Ground-state bootstrap of three planar rotors with cosine coupling

The angles φⱼ have period 2π, and nⱼ = −i ∂/∂φⱼ has no cut-off. H = n₁² + 2n₂² + n₃² + V, with
  V = cos 2φ₁ − 2 cos(φ₁ + φ₃) + cos 2φ₂ + cos(φ₂ − φ₃) + cos 2φ₃.
Bound the ground energy E₀ on both sides.

Bounds are rounded outwards (lower ones down, upper ones up). Gaps and growth factors come from the printed numbers.

The ground state is invariant under (φ₁, φ₂, φ₃) → (−φ₁, −φ₂, −φ₃) and (φ₁, φ₂, φ₃) → (φ₁ + π, φ₂ + π, φ₃ + π). For an angle θ, write i[H, θ] = 2κm with [θ, m] = i, and V′ = i[m, V]. The stationarity of m sin tθ is the recursion 2κt⟨m cos tθ m⟩ = ⟨V′ sin tθ⟩ − ½κt³⟨cos tθ⟩. For instance, at t = 1:
  θ = 2φ₁: κ = 4, m = 0.5n₁, V′ = −sin 2φ₁ + sin(φ₁ + φ₃)
    ⟨m cos θ m⟩ = (−1 − 4⟨cos 2φ₁⟩ + ⟨cos(φ₁ − φ₃)⟩ + ⟨cos 4φ₁⟩ − ⟨cos(3φ₁ + φ₃)⟩)/16
  θ = φ₁ + φ₃: κ = 2, m = 0.5n₁ + 0.5n₃, V′ = −sin 2φ₁ + 2 sin(φ₁ + φ₃) + 0.5 sin(φ₂ − φ₃) − sin 2φ₃
    ⟨m cos θ m⟩ = (4 − ⟨cos(φ₁ + φ₂)⟩ − 4⟨cos(φ₁ + φ₃)⟩ − 4⟨cos(φ₁ − φ₃)⟩ + 2⟨cos(3φ₁ + φ₃)⟩ − 4⟨cos(2φ₁ + 2φ₃)⟩ + 2⟨cos(φ₁ + 3φ₃)⟩ + ⟨cos(φ₁ − φ₂ + 2φ₃)⟩)/16
  θ = 2φ₂: κ = 8, m = 0.5n₂, V′ = −sin 2φ₂ − 0.5 sin(φ₂ − φ₃)
    ⟨m cos θ m⟩ = (−2 − 16⟨cos 2φ₂⟩ − ⟨cos(φ₂ + φ₃)⟩ + 2⟨cos 4φ₂⟩ + ⟨cos(3φ₂ − φ₃)⟩)/64

For a real periodic F, H is the local energy ε = (H exp F)/exp F plus a positive form in the operators ∂ⱼ − ∂ⱼF. Take
  F = −0.22 cos 2φ₁ + 0.33 cos(φ₁ + φ₃) − 0.12 cos 2φ₂ − 0.16 cos(φ₂ − φ₃) − 0.23 cos 2φ₃
  ∂₁F = 0.44 sin 2φ₁ − 0.33 sin(φ₁ + φ₃)
  ∂₂F = 0.24 sin 2φ₂ + 0.16 sin(φ₂ − φ₃)
  ∂₃F = −0.33 sin(φ₁ + φ₃) − 0.16 sin(φ₂ − φ₃) + 0.46 sin 2φ₃
  ε = −0.4075 + 0.12 cos 2φ₁ + 0.0528 cos(φ₁ + φ₂) − 1.34 cos(φ₁ + φ₃) + 0.297 cos(φ₁ − φ₃) + 0.04 cos 2φ₂ − 0.1504 cos(φ₂ + φ₃) + 0.52 cos(φ₂ − φ₃) + 0.08 cos 2φ₃ + 0.0968 cos 4φ₁ − 0.1452 cos(3φ₁ + φ₃) + 0.1089 cos(2φ₁ + 2φ₃) − 0.1518 cos(φ₁ + 3φ₃) − 0.0528 cos(φ₁ − φ₂ + 2φ₃) + 0.0576 cos 4φ₂ + 0.0768 cos(3φ₂ − φ₃) + 0.0384 cos(2φ₂ − 2φ₃) + 0.0736 cos(φ₂ − 3φ₃) + 0.1058 cos 4φ₃
A sum of squares proves ε ≥ −2.44, so E₀ ≥ −2.44.

At level L, an operator O combines products of up to L of V's exponentials, and of up to L − 1 with one nⱼ. Every state has ⟨O†O⟩ ≥ 0, and the ground state is stationary and has ⟨O†[H, O]⟩ ≥ 0 too. The least and greatest ⟨H⟩ that they allow bound E₀, by exactly checked semidefinite duals. The gap is from the lower bound to the best trial energy, relative to the energy gained from V, −E₀ ≈ 1.45.

L | operators | lower, from ⟨O†O⟩ alone | lower | upper | gap | seconds
1 | 14 | −2.01 | −1.82 | none | 0.26 | 0.1
2 | 86 | −1.480 | −1.457 | 2.18 | 0.0083 | 23

Trial states give E₀ ≤ −1.29 (a product state) and E₀ ≤ −1.445 (all |nⱼ| ≤ 9). With constraints left out at level 2:

restriction | lower | distance from the best trial energy grows by
only multiples of one term's angle | −1.499 | ×4.5
no new operator uses φ₂ − φ₃ | −1.504 | ×4.9
no new operator uses 2φ₃ | −1.488 | ×3.6

The constraints bound other means too. The last two columns are uncertified.

mean of | certified at level 2, with ⟨H⟩ ≤ the trial energy | an optimum of ⟨O†O⟩ ≥ 0 at level 1 | product state
cos(φ₁ + φ₃) | [0.666, 0.716] | 0.72 | 0.67
cos(φ₂ − φ₃) | [−0.457, −0.373] | −0.50 | −0.39
cos 2φ₁ | [−0.420, −0.357] | −0.46 | −0.45
cos 2φ₂ | [−0.197, −0.155] | −0.34 | −0.19

The harmonic approximation min V + ½Σω, with min V ≈ −6 and ω ≈ 2.93, 4, 4.63, gives −0.22, which is provably too high.